Weighted clusters for a Kitaev–Γ-type model on the honeycomb lattice, Γ = 0.5

Spins 1/2 with Pauli matrices σ = (X, Y, Z) sit on the infinite honeycomb lattice. Its 2D cell has six sites (A1 to A6), and A4(0,−1) is A4 shifted by (0,−1) cells. Each cell's nine bonds are equivalent, with K = 1: x-bonds A1–A2, A3–A4, A5–A6; y-bonds A1–A4(0,−1), A2–A5(1,−1), A3–A6(1,0); z-bonds A1–A6, A2–A3, A4–A5.
H = Σ K σᵞᵢσᵞⱼ + Γ Σ (σᵅᵢσᵝⱼ + σᵝᵢσᵅⱼ) counts each bond once, with Γ = 0.5. Here γ is the bond's own axis, and α and β are the other two. Bound the ground-state energy per site, e.

Bounds are rounded outwards (lower ones down, upper ones up). Unless stated otherwise, gaps and percentages come from the printed numbers.

Let k be the mean of ⟨σᵞσᵞ⟩ over the bonds and g that of ⟨σᵅσᵝ + σᵝσᵅ⟩ over the bonds. Then e = 1.5 k + 0.75 g. A symmetry that permutes the bonds' axes permutes X, Y and Z with them, by a rotation that includes time reversal if the permutation is odd. One bond is diagonal in Bell states, with levels −1, −1, 0, 2. Term by term, e ≥ −(3/2) × 1 = −1.5000.

Any state bounds e from above. These repeat a unit along the given cell vectors, perhaps with commuting or disjoint gates on top, so that interval arithmetic can evaluate them on the infinite lattice.
optimized unit | repeated by | e ≤
six unentangled spins | (1,0) (0,1) | −1 + 10⁻⁶
six spins with 9 commuting gates exp(−iθSᶻSᶻ), one a bond, in local axes | (1,0) (0,1) | −1.0409
one 12-site cluster | (1,0) (1,−2) | −1.0318
one 16-site and one 8-site cluster joined by four 4-site, two 3-site and one 2-site gate | (2,0) (0,2) | −1.0426

For Anderson's cluster bound, spread one cell's total couplings, 9 for k and 4.5 for g, over the matching terms in a cluster, to make an operator W. Averaged over its symmetry copies, ⟨W⟩ = 6e in the ground state, so e ≥ λ/6 for its lowest eigenvalue λ. The weights can be tuned, and other terms added with weights that cancel over equivalent places, since neither changes that average. These are four of 17 clusters tried with tuned weights, each the best trade-off of bound and simplicity in its size range:
I, A1 with its three neighbours: A1, A2, A6, A4(0,−1)
II, A1 with its three neighbours and three further sites: A1, A2, A6, A4(0,−1), A3(−1,0), A5(0,−1), A2(−1,0)
III, A1 with its three neighbours and four further sites: A1, A2, A6, A4(0,−1), A5, A3(0,−1), A3(−1,0), A5(0,−1)
IV, A1 with its three neighbours and six further sites: A1, A2, A6, A4(0,−1), A3, A5, A3(−1,0), A3(0,−1), A5(0,−1), A5(1,−1)

The table has certified lower bounds on e, with the number of free weights in brackets. The gap is from a row's best bound to the best trial state's energy, relative to that energy's magnitude, 1.0426.
cluster | sites | bonds | equal weights | tuned weights | added pair terms | added four-site terms | gap | seconds
I | 4 | 3 | −1.1124 | none free | −1.1124 (1) | none free | 6.7% | <0.1
II | 7 | 7 | −1.1321 | −1.0805 (6) | −1.0606 (77) | not run | 1.7% | 5
III | 8 | 7 | −1.1336 | −1.0713 (6) | −1.0545 (103) | not run | 1.1% | 10
IV | 10 | 9 | −1.0919 | −1.0636 (2) | −1.0509 (44) | not run | 0.80% | 24
On IV, tuned weights close 57% of the gap from −1.0919 and added pair terms 26%.

Number the sites of IV from 1 to 10. Each row's terms share its weight evenly.
for | terms | equal weight | mean in a ground state of that W | tuned weight
k | 1–2, 1–3, 1–4 | 3 | −0.315 | 4.6
k | 2–5, 2–10, 3–6, 3–7, 4–8, 4–9 | 6 | −0.610 | 4.4
g | 1–2, 1–3, 1–4 | 1.5 | −0.603 | 1.9
g | 2–5, 2–10, 3–6, 3–7, 4–8, 4–9 | 3 | −0.347 | 2.6
Equal weights let k be −0.610 on 2–5 but −0.315 on the equivalent 1–2. Tuning gives these two terms the weights 0.73 and 1.5, and both means become −0.471 in a mixture of the tuned W's lowest states. With these rounded weights, interval Cholesky factorization proves W ≥ −6.3819, so e ≥ −1.0637. The table's −1.0636 comes from a separate certificate, with the weights tuned to seven decimals.

That optimum still tells apart operators that the lattice makes equivalent. Added terms equalize the sets (a), (b) and (c) in turn, each the best of up to four tried, using nine of the 42 further free weights.
set | added terms | mean just before its turn | weight
(a) | X₁Y₅, X₁Z₁₀, Z₁X₇, Y₁X₉, Y₁Z₈, Z₁Y₆ | 0.298 | −1.89
(a) | X₁Y₇, X₁Z₉, Y₁X₆, Z₁X₈, Y₁Z₅, Z₁Y₁₀ | 0.399 | 0.32
(a) | X₂Y₃, X₂Z₄, X₃Y₄, Z₃X₄, Y₂Z₃, Z₂Y₄ | 0.325 | 1.28
(a) | X₅Y₆, X₇Y₉, Z₇X₉, Z₈X₁₀, Y₅Z₆, Y₈Z₁₀ | 0.224 | 0.16
(a) | X₅Y₁₀, X₆Z₇, X₈Y₉, Z₅X₁₀, Z₆Y₇, Y₈Z₉ | 0.337 | 0.13
(b) | X₁Y₃, X₁Z₄, Y₁X₃, Z₁X₄, Y₁Z₂, Z₁Y₂ | −0.251 | 0.4
(b) | X₂Y₅, X₂Z₁₀, Z₃X₇, Y₄X₉, Y₄Z₈, Z₃Y₆ | −0.288 | −0.62
(b) | X₃Z₇, X₄Y₉, Y₂X₅, Z₂X₁₀, Y₃Z₆, Z₄Y₈ | −0.212 | 0.22
(c) | X₁Y₈, X₁Z₆, Z₁X₅, Y₁X₁₀, Y₁Z₇, Z₁Y₉ | 0.249 | −0.59
(c) | Z₂X₃, Y₂X₄, Y₃Z₄ | 0.257 | 0.27
(c) | Z₅X₆, X₈Y₁₀, Y₇Z₉ | 0.296 | 0.12
(c) | Y₆X₇, Z₈X₉, Y₅Z₁₀ | 0.282 | 0.2
The four earlier weights are now 7.51, 1.49, 4.78, −0.28. With this rounding, W ≥ −6.3066, so e ≥ −1.0511, a gain of 0.0126. With unrounded weights, the three steps bring 69%, 20% and 11% of the gain. The table's −1.0509 comes from a separate certificate, with all 44 free weights tuned to seven decimals.

The best lower bound is the table's entry for IV with added pair terms, whose certificate isn't printed. So −1.0509 ≤ e ≤ −1.0426, which is 0.0426 to 0.0509 below the unentangled state's −1. Diagonalizing 12 sites with periods (1,0) (1,−2) gives an uncertified −1.0449.
uncertified mean | optimum of cluster IV | best trial state | difference × coefficient in e
k | −0.4455 | −0.4267 | 0.0282
g | −0.5102 | −0.5369 | −0.0200
The last column adds up to 0.0082, which differs from cluster IV's gap of 0.0083 owing to rounding.

Retuning cluster III, without added terms, at other values of Γ gives these bounds, beside its uncertified means:
Γ | e ≥ | k | g
−0.1 | −0.8685 | −0.56 | 0.18
0.1 | −0.8685 | −0.56 | −0.18
0.3 | −0.9484 | −0.53 | −0.35
0.7 | −1.2245 | −0.43 | −0.55
0.9 | −1.4026 | −0.37 | −0.63
1.3 | −1.8211 | −0.23 | −0.76
Used as a trial state at another Γ, the original ground state has energy e + (1.5 g)(Γ − 0.5), which can't be below that row's bound. Since e ≤ −1.0426, Γ = 0.9 gives g ≥ (−1.4026 + 1.0426)/0.6 ≥ −0.600 and Γ = 0.3 gives g ≤ (−0.9484 + 1.0426)/(−0.3) ≤ −0.314.